# Superexchange as a rigorous lower bound: 8 electrons in 6 orbitals of cis-dichloroethylene with its C3–Cl4 bond stretched to 2.40 Å

cis-dichloroethylene (C₂H₂Cl₂, SMILES Cl/C=C\Cl, with its heavy atoms numbered from the left), with its C3–Cl4 bond stretched from 1.71 to 2.40 Å. It lies in the xy plane. Bond lengths in Å: C2–C3 1.33. We keep 8 electrons in 6 atom-centred combinations of RHF/6-31G orbitals, and freeze the other 40. They are 1 = pz(C2), 2 = pz(C3), 3 = p(Cl4), 4 = pz(Cl4), 5 = sp(C3→Cl4), 6 = p(Cl4→C3). Only the Coulomb integrals (pp|qq) and the larger exchange integrals (pq|pq) are kept, and the mean field of the others is included in h.

H = Σ h_pq E_pq + ½ Σ (pq|rs) (E_pq E_rs − δ_qr E_ps), where E_pq = a†_p↑ a_q↑ + a†_p↓ a_q↓. It is defined by these rounded integrals, in units of 10 millihartree, with h_pq = h_qp and (pq|rs) = (qp|rs) = (rs|pq). Any others are zero.
h11 = −184, h22 = −232, h33 = −299, h44 = −299, h55 = −255, h66 = −308, h12 = −15, h14 = 1, h24 = −3, h56 = −14
(11|11) = 62, (11|22) = 33, (11|33) = 15, (11|44) = 15, (11|55) = 31, (11|66) = 17, (22|22) = 61, (22|33) = 21, (22|44) = 21, (22|55) = 56, (22|66) = 24, (33|33) = 52, (33|44) = 47, (33|55) = 24, (33|66) = 47, (44|44) = 53, (44|55) = 24, (44|66) = 47, (55|55) = 67, (55|66) = 29, (66|66) = 54
(25|25) = 4, (34|34) = 3, (36|36) = 3, (46|46) = 3

Proved bounds are rounded outwards, and the gaps between them come from the printed numbers. Means, estimates and other approximate numbers below are rounded one at a time, so a list of them can miss its exact total in the last digit, and one that shows as zero may just be small. The bounds and gains that are used to compare choices come from unrounded coefficients, so a proof with rounded ones can differ from them. Choices that are combined are tuned again together, so their gains do not simply add.

The aim is to bound the lowest energy E of 8 electrons from below, starting from the limit of weak hopping. Write n_p = E_pp, T_pq = E_pq + E_qp and S_p for the spin in orbital p, with numbers in place of subscripts, as in T12.

## Charges, spins and hops

An exchange integral K = (pq|pq) contributes −2K S_p·S_q − ½ K n_p n_q, and also moves a pair between the occupations (n_p, n_q) = (2, 0) and (0, 2) with the amplitude K. Adding K to the energy of each of those two makes that pair hopping a square. Dropping these squares leaves
H ≥ D − 15 T12 + T14 − 3 T24 − 14 T56 − 8 S2·S5 − 6 S3·S4 − 6 S3·S6 − 6 S4·S6,
where D depends only on the occupations. It is Σ h_pp n_p, plus (pp|pp) for each doubly occupied orbital, plus ((pp|qq) − ½ K) n_p n_q for each p < q, less K where they hold (2, 0) or (0, 2).

Writing the occupations of orbitals 1 to 6 in a row, D is lowest for 112211, where it is −1278. If the hops t T_pq between two singly occupied orbitals lead to occupations that are higher by Δ and Δ′, second-order perturbation theory lowers their singlet by J ≈ 2t²/Δ + 2t²/Δ′. That is Anderson's superexchange, which is an estimate and not a bound.

| hop | t | rise in D | estimated J |
| --- | --- | --- | --- |
| T12 | −15 | 23 (to 202211), 34 (to 022211) | 32.80 |
| T14 | 1 | 53.5 (to 212111) | none |
| T24 | −3 | 52.5 (to 122111) | none |
| T56 | −14 | 43 (to 112220), 14 (to 112202) | 37.12 |

## A trial state

H is small enough to diagonalize numerically, so we use the ground state to choose the total spin and up to six ways to pair the spins. Start from a spin state Φ with the occupations 112211, creating the electrons in the order of their orbitals. A bracket [pq] means that the spins of p and q are ↑↓ − ↓↑. Then mix in the hops, with amplitudes that are tuned between 0 and twice the estimate −t/Δ, and rounded:
Φ = 5[12][56] + [15][26]
X = 0.38 E12 + 0.36 E21 − 0.04 E14 + 0.08 E24 + 0.23 E56 + 0.55 E65
ψ = (1 + X + X²/2) Φ
Summing exactly over its determinants gives, for the main couplings and hops,
⟨S1·S2⟩ ≈ −0.56, ⟨S2·S5⟩ ≈ 0.05, ⟨S5·S6⟩ ≈ −0.54
⟨T12⟩ ≈ 1.65, ⟨T56⟩ ≈ 1.62
The hops contribute −47.96 to its energy and the rest of H −1266.22, both rounded up, so E ≤ −1314.18.

## Completing the square on each hop

When orbitals p and q hold two electrons, T_pq connects only their singlet |s⟩ to |20⟩ and |02⟩, each with the amplitude √2. For any α, α′ > 0 take the vectors x = α|20⟩ + √2 t|s⟩ and y = α′|02⟩ + √2 t|s⟩. The nonnegative operator xx†/α + yy†/α′ is then that part of t T_pq, plus α|20⟩⟨20| + α′|02⟩⟨02| + J|s⟩⟨s|. When they hold one or three electrons, T_pq has the eigenvalues ±1, so t T_pq + |t| ≥ 0. Altogether,
t T_pq ≥ −F(n_p, n_q) − J |s⟩⟨s|, with J = 2t²/α + 2t²/α′,
where F(2, 0) = α, F(0, 2) = α′, F = |t| when n_p + n_q is odd, and F = 0 otherwise. On singly occupied orbitals |s⟩⟨s| = ¼ − S_p·S_q.

A larger α gives a smaller J, but it is taken from the energy of the ionic occupations, which mustn't sink below the rest. So α can be about Δ, less |t| for each other hop that the transfer leaves with an odd number of electrons, plus the spin energy that the transfer destroys. Occupations with two transfers limit the sum of two α, and at a fixed sum, Σ t²/α is least with each α in proportion to |t|. These values were tuned numerically, and each J is rounded up. To allow for rounding, the tuning for a proof keeps 1.5 millihartree to spare on all the occupations but those of Φ.

| hop | Σ of the sizes of the other hops at its ends | α | α′ | J |
| --- | --- | --- | --- | --- |
| T12 | 4 | 43 | 40 | 21.72 |
| T14 | 18 | 32 | 1.1 | 1.89 |
| T24 | 16 | 53 | 2.1 | 8.92 |
| T56 | 0 | 44 | 30 | 21.98 |

A hop that has an odd number of electrons in 112211 itself would lose a whole |t| there. But its two values of F need only have a product of at least t², so move most of the cost to the other side:
T14: F(2, 1) = 7.7 and F(1, 2) = 0.13
T24: F(2, 1) = 7.9 and F(1, 2) = 1.14

Now H is at least D − Σ F plus spin terms. These are −J/4 for each hop whose orbitals are both singly occupied, and the Heisenberg model
21.72 S1·S2 + 1.89 S1·S4 + 8.92 S2·S4 − 8 S2·S5 − 6 S3·S4 − 6 S3·S6 − 6 S4·S6 + 21.98 S5·S6

## Bounding the spins

In 112211 only orbitals 1, 2, 5 and 6 have spins, so concentrate on the couplings among those, and bound each of the others by itself. Each S_p·S_q lies between −¾ and ¼, which gives about −34.78. But a spin can't satisfy all its couplings at once, so split the model into clusters and bound each whole. Three spins with the couplings a, b and c have their lowest doublet at −(a + b + c)/4 − ½ √(a² + b² + c² − ab − bc − ca), because adding (a + b + c)/4 leaves an operator whose square is constant on doublets. The formula for three spins also gives the lowest singlet of four spins, with a, b, c = J12 + J34, J13 + J24, J14 + J23 in terms of their couplings. Every level of four spins that isn't a singlet appears among the four states with one spin down.

- 21.72 S1·S2 − 8 S2·S5 + 21.98 S5·S6 has a, b, c = 43.7, 0, −8, so the lowest singlet is near −33.03, the lowest state with one spin down near −12.93 and the state with all spins up near 8.93. It is at least −33.03.

With −J/4 for each hop between lone spins, summed and rounded down, the spin terms in 112211 are at least −33.03 − 10.93 = −43.96.

## Checking the occupations

An empty or doubly occupied orbital has no spin, so it drops out of its clusters, and what is left of each is bounded in the same way, rounding down. What remains is a classical problem: to find the lowest total among the 90 ways to occupy the orbitals. The closest contenders are these.

| occupations | D − D(112211) | Σ F | spin terms, at least | total |
| --- | --- | --- | --- | --- |
| 112211 | 0 | 1.27 | −43.96 | −45.23 |
| 112112 | 2 | 14 | −33 | −45 |
| 122102 | 11 | 52.9 | −1.9 | −43.8 |
| 202211 | 23 | 45.1 | −21.99 | −44.09 |
| 202112 | 24 | 67.7 | 0 | −43.7 |
| 022202 | 28 | 71.1 | 0 | −43.1 |
| 202220 | 46 | 89.1 | 0 | −43.1 |
| 222002 | 73 | 115 | 0 | −42 |

The other 82 have totals of at least −38.99. Hence E ≥ −1278 − 45.23 = −1323.23.

The lower bound is at most 9.05 below the upper bound. Evaluating each nonnegative part in ψ shows where that slack lies.

| part | slack |
| --- | --- |
| the squares for T12 | 1.42 |
| the squares for T56 | 1.99 |
| the squares for the weaker hops | 0.83 |
| the squares for pair hopping | 0.43 |
| the bounds on the spin terms | 0.04 |
| occupations whose total isn't the lowest | 4.32 |
| rounding of the total and of the rows above | 0.02 |

## Letting α depend on the other orbitals

A transfer can cost much less once other electrons have moved, and a single α has to respect the cheapest case. The least rise in D for each of the main hops between lone spins, first from 112211 and then from any occupations with one electron at each of its ends, is: T12, 23 and 1; T56, 14 and −80.

The other orbitals' occupations commute with T_pq, so its squares may depend on them. When they differ from those in 112211, use other values β and β′ in place of α and α′. The singlet then costs 2t²/β + 2t²/β′, and any excess over J, rounded up, becomes F(1, 1).

With everything optimized again and nothing rounded, the bound would be about −1322.45 without any β. From there, using β for one hop would gain (computed, not proved): T12, 2.08; T56, 2.69. Doing it for all of these would gain 3.26. A hop can help with others though not alone, so start from all of them, and leave out each in turn, smallest gain first, if nine tenths of that total remains. Do it for T12 and T56.

| hop | α | α′ | J | β, β′ and F(1, 1) |
| --- | --- | --- | --- | --- |
| T12 | 36 | 49 | 21.69 | 42, 41, 0 |
| T14 | 25 | 1.5 | 1.42 | none |
| T24 | 62 | 3.2 | 5.92 | none |
| T56 | 61 | 32 | 18.68 | 41, 26, 5.96 |

T14: F(2, 1) = 5.8 and F(1, 2) = 0.18
T24: F(2, 1) = 9.5 and F(1, 2) = 0.95

The clusters become
- 21.69 S1·S2 − 8 S2·S5 + 18.68 S5·S6 has a, b, c = 40.37, 0, −8, so the lowest singlet is near −30.55, the lowest state with one spin down near −12.67 and the state with all spins up near 8.09. It is at least −30.55.

With −J/4 for each hop between lone spins, summed and rounded down, the spin terms in 112211 are at least −30.55 − 10.1 = −40.65.

| occupations | D − D(112211) | Σ F | spin terms, at least | total |
| --- | --- | --- | --- | --- |
| 112211 | 0 | 1.13 | −40.65 | −41.78 |
| 112112 | 2 | 14 | −29.5 | −41.5 |
| 122102 | 11 | 50.5 | −1.43 | −40.93 |
| 112202 | 14 | 33.13 | −21.7 | −40.83 |
| 202211 | 23 | 45.16 | −18.68 | −40.84 |
| 202112 | 24 | 64.8 | 0 | −40.8 |
| 022202 | 28 | 68.5 | 0 | −40.5 |
| 022211 | 34 | 56.46 | −18.68 | −41.14 |
| 112220 | 43 | 62.13 | −21.7 | −40.83 |
| 202220 | 46 | 86.2 | 0 | −40.2 |

The other 80 have totals of at least −40. Hence E ≥ −1278 − 41.78 = −1319.78.

The lower bound is at most 5.60 below the upper bound. Evaluating each nonnegative part in ψ shows where that slack lies.

| part | slack |
| --- | --- |
| the squares for T12 | 1.47 |
| the squares for T56 | 0.82 |
| the squares for the weaker hops | 0.90 |
| the squares for pair hopping | 0.43 |
| the bounds on the spin terms | 0.03 |
| occupations whose total isn't the lowest | 1.93 |
| rounding of the total and of the rows above | 0.02 |

## Result

So −1319.78 ≤ E ≤ −1314.18 is proved for this Hamiltonian. The window is 5.60 wide (about 56 millihartree). Diagonalizing in floating point gives E ≈ −1315.83, which isn't part of the proof.

# The same method for 8 electrons in 6 orbitals of cis-dichloroethylene with its C3–Cl4 bond stretched to 4.30 Å

cis-dichloroethylene (C₂H₂Cl₂, SMILES Cl/C=C\Cl, with its heavy atoms numbered from the left), with its C3–Cl4 bond stretched from 1.71 to 4.30 Å. It lies in the xy plane. Bond lengths in Å: C2–C3 1.32. We keep 8 electrons in 6 atom-centred combinations of RHF/6-31G orbitals, and freeze the other 40. They are 1 = pz(C2), 2 = pz(C3), 3 = p(Cl4), 4 = pz(Cl4), 5 = p(C3→Cl4), 6 = p(Cl4→C3). Only the Coulomb integrals (pp|qq) and the larger exchange integrals (pq|pq) are kept, and the mean field of the others is included in h.

H = Σ h_pq E_pq + ½ Σ (pq|rs) (E_pq E_rs − δ_qr E_ps), where E_pq = a†_p↑ a_q↑ + a†_p↓ a_q↓. It is defined by these rounded integrals, in units of 10 millihartree, with h_pq = h_qp and (pq|rs) = (qp|rs) = (rs|pq). Any others are zero.
h11 = −155, h22 = −180, h33 = −272, h44 = −272, h55 = −184, h66 = −265, h12 = −15, h56 = −5
(11|11) = 62, (11|22) = 33, (11|33) = 10, (11|44) = 10, (11|55) = 32, (11|66) = 11, (22|22) = 61, (22|33) = 12, (22|44) = 12, (22|55) = 54, (22|66) = 14, (33|33) = 52, (33|44) = 46, (33|55) = 13, (33|66) = 44, (44|44) = 52, (44|55) = 13, (44|66) = 44, (55|55) = 62, (55|66) = 15, (66|66) = 48
(25|25) = 3, (34|34) = 3, (36|36) = 3, (46|46) = 3

The aim is to bound the lowest energy E of 8 electrons from below, starting from the limit of weak hopping.

## Charges, spins and hops

An exchange integral K = (pq|pq) contributes −2K S_p·S_q − ½ K n_p n_q, and also moves a pair between the occupations (n_p, n_q) = (2, 0) and (0, 2) with the amplitude K. Adding K to the energy of each of those two makes that pair hopping a square. Dropping these squares leaves
H ≥ D − 15 T12 − 5 T56 − 6 S2·S5 − 6 S3·S4 − 6 S3·S6 − 6 S4·S6,
where D depends only on the occupations. It is Σ h_pp n_p, plus (pp|pp) for each doubly occupied orbital, plus ((pp|qq) − ½ K) n_p n_q for each p < q, less K where they hold (2, 0) or (0, 2).

Writing the occupations of orbitals 1 to 6 in a row, D is lowest for 112211, where it is −1122.5.

| hop | t | rise in D | estimated J |
| --- | --- | --- | --- |
| T12 | −15 | 22.5 (to 202211), 34.5 (to 022211) | 33.04 |
| T56 | −5 | 63.5 (to 112220), 10.5 (to 112202) | 5.55 |

## A trial state

H is small enough to diagonalize numerically, so we use the ground state to choose the total spin and up to six ways to pair the spins. Start from a spin state Φ with the occupations 112211, creating the electrons in the order of their orbitals. A bracket [pq] means that the spins of p and q are ↑↓ − ↓↑. Then mix in the hops, with amplitudes that are tuned between 0 and twice the estimate −t/Δ, and rounded:
Φ = 5[12][56] + [15][26]
X = 0.4 E12 + 0.36 E21 + 0.07 E56 + 0.38 E65
ψ = (1 + X + X²/2) Φ
Summing exactly over its determinants gives, for the main couplings and hops,
⟨S1·S2⟩ ≈ −0.55, ⟨S2·S5⟩ ≈ 0.06, ⟨S5·S6⟩ ≈ −0.62
⟨T12⟩ ≈ 1.73, ⟨T56⟩ ≈ 1.20
The hops contribute −32.027 to its energy and the rest of H −1113.419, both rounded up, so E ≤ −1145.44.

## Completing the square on each hop

These values were tuned numerically, and each J is rounded up.

| hop | Σ of the sizes of the other hops at its ends | α | α′ | J |
| --- | --- | --- | --- | --- |
| T12 | 0 | 44 | 37 | 22.39 |
| T56 | 0 | 47 | 13 | 4.91 |

Now H is at least D − Σ F plus spin terms. These are −J/4 for each hop whose orbitals are both singly occupied, and the Heisenberg model
22.39 S1·S2 − 6 S2·S5 − 6 S3·S4 − 6 S3·S6 − 6 S4·S6 + 4.91 S5·S6

## Bounding the spins

In 112211 only orbitals 1, 2, 5 and 6 have spins, so concentrate on the couplings among those, and bound each of the others by itself. Each S_p·S_q lies between −¾ and ¼, which gives about −21.98. But a spin can't satisfy all its couplings at once, so split the model into clusters and bound each whole.

- 22.39 S1·S2 − 6 S2·S5 + 4.91 S5·S6 has a, b, c = 27.3, 0, −6, so the lowest singlet is near −20.70, the lowest state with one spin down near −15.85 and the state with all spins up near 5.33. It is at least −20.7.

With −J/4 for each hop between lone spins, summed and rounded down, the spin terms in 112211 are at least −20.7 − 6.83 = −27.53.

## Checking the occupations

What remains is a classical problem: to find the lowest total among the 90 ways to occupy the orbitals. The closest contenders are these.

| occupations | D − D(112211) | Σ F | spin terms, at least | total |
| --- | --- | --- | --- | --- |
| 112211 | 0 | 0 | −27.53 | −27.53 |
| 112112 and one more with the same numbers | 4 | 5 | −22.66 | −23.66 |
| 112202 | 10.5 | 13 | −22.4 | −24.9 |
| 202211 | 22.5 | 44 | −4.92 | −26.42 |
| 022202 | 24.5 | 50 | 0 | −25.5 |
| 202220 | 65.5 | 91 | 0 | −25.5 |

The other 83 have totals of at least −23.5. Hence E ≥ −1122.5 − 27.53 = −1150.03.

The lower bound is at most 4.59 below the upper bound.

| part | slack |
| --- | --- |
| the squares for T12 | 1.02 |
| the squares for T56 | 0.36 |
| the squares for pair hopping | 0.11 |
| the bounds on the spin terms | 0.03 |
| occupations whose total isn't the lowest | 3.06 |
| rounding of the total and of the rows above | 0.01 |

## Letting α depend on the other orbitals

The least rise in D for each of the main hops between lone spins, first from 112211 and then from any occupations with one electron at each of its ends, is: T12, 22.5 and 0; T56, 10.5 and −114.

The other orbitals' occupations commute with T_pq, so its squares may depend on them. When they differ from those in 112211, use other values β and β′ in place of α and α′.

With everything optimized again and nothing rounded, the bound would be about −1149.42 without any β. From there, using β for one hop would gain (computed, not proved): T12, 2.47; T56, 1.03. Doing it for all of these would gain 2.65. A hop can help with others though not alone, so start from all of them, and leave out each in turn, smallest gain first, if nine tenths of that total remains. Do it for T12.

| hop | α | α′ | J | β, β′ and F(1, 1) |
| --- | --- | --- | --- | --- |
| T12 | 41 | 53 | 19.47 | 44, 36, 3.26 |
| T56 | 45 | 12 | 5.28 | none |

The clusters become
- 19.47 S1·S2 − 6 S2·S5 + 5.28 S5·S6 has a, b, c = 24.75, 0, −6, so the lowest singlet is near −18.80, the lowest state with one spin down near −13.61 and the state with all spins up near 4.69. It is at least −18.81.

With −J/4 for each hop between lone spins, summed and rounded down, the spin terms in 112211 are at least −18.81 − 6.19 = −25.

| occupations | D − D(112211) | Σ F | spin terms, at least | total |
| --- | --- | --- | --- | --- |
| 112211 | 0 | 0 | −25 | −25 |
| 112112 and one more with the same numbers | 4 | 8.26 | −19.77 | −24.03 |
| 112202 | 10.5 | 15.26 | −19.48 | −24.24 |
| 202211 | 22.5 | 41 | −5.28 | −23.78 |
| 022202 | 24.5 | 48 | 0 | −23.5 |
| 202112 and one more with the same numbers | 25.5 | 49 | 0 | −23.5 |
| 022211 | 34.5 | 53 | −5.28 | −23.78 |
| 202220 | 65.5 | 89 | 0 | −23.5 |

The other 80 have totals of at least −17.5. Hence E ≥ −1122.5 − 25 = −1147.5.

The lower bound is at most 2.06 below the upper bound.

| part | slack |
| --- | --- |
| the squares for T12 | 0.31 |
| the squares for T56 | 0.50 |
| the squares for pair hopping | 0.11 |
| the bounds on the spin terms | 0.02 |
| occupations whose total isn't the lowest | 1.11 |
| rounding of the total and of the rows above | 0.01 |

## Result

So −1147.50 ≤ E ≤ −1145.44 is proved for this Hamiltonian. The window is 2.06 wide (about 21 millihartree). Diagonalizing in floating point gives E ≈ −1145.98, which isn't part of the proof.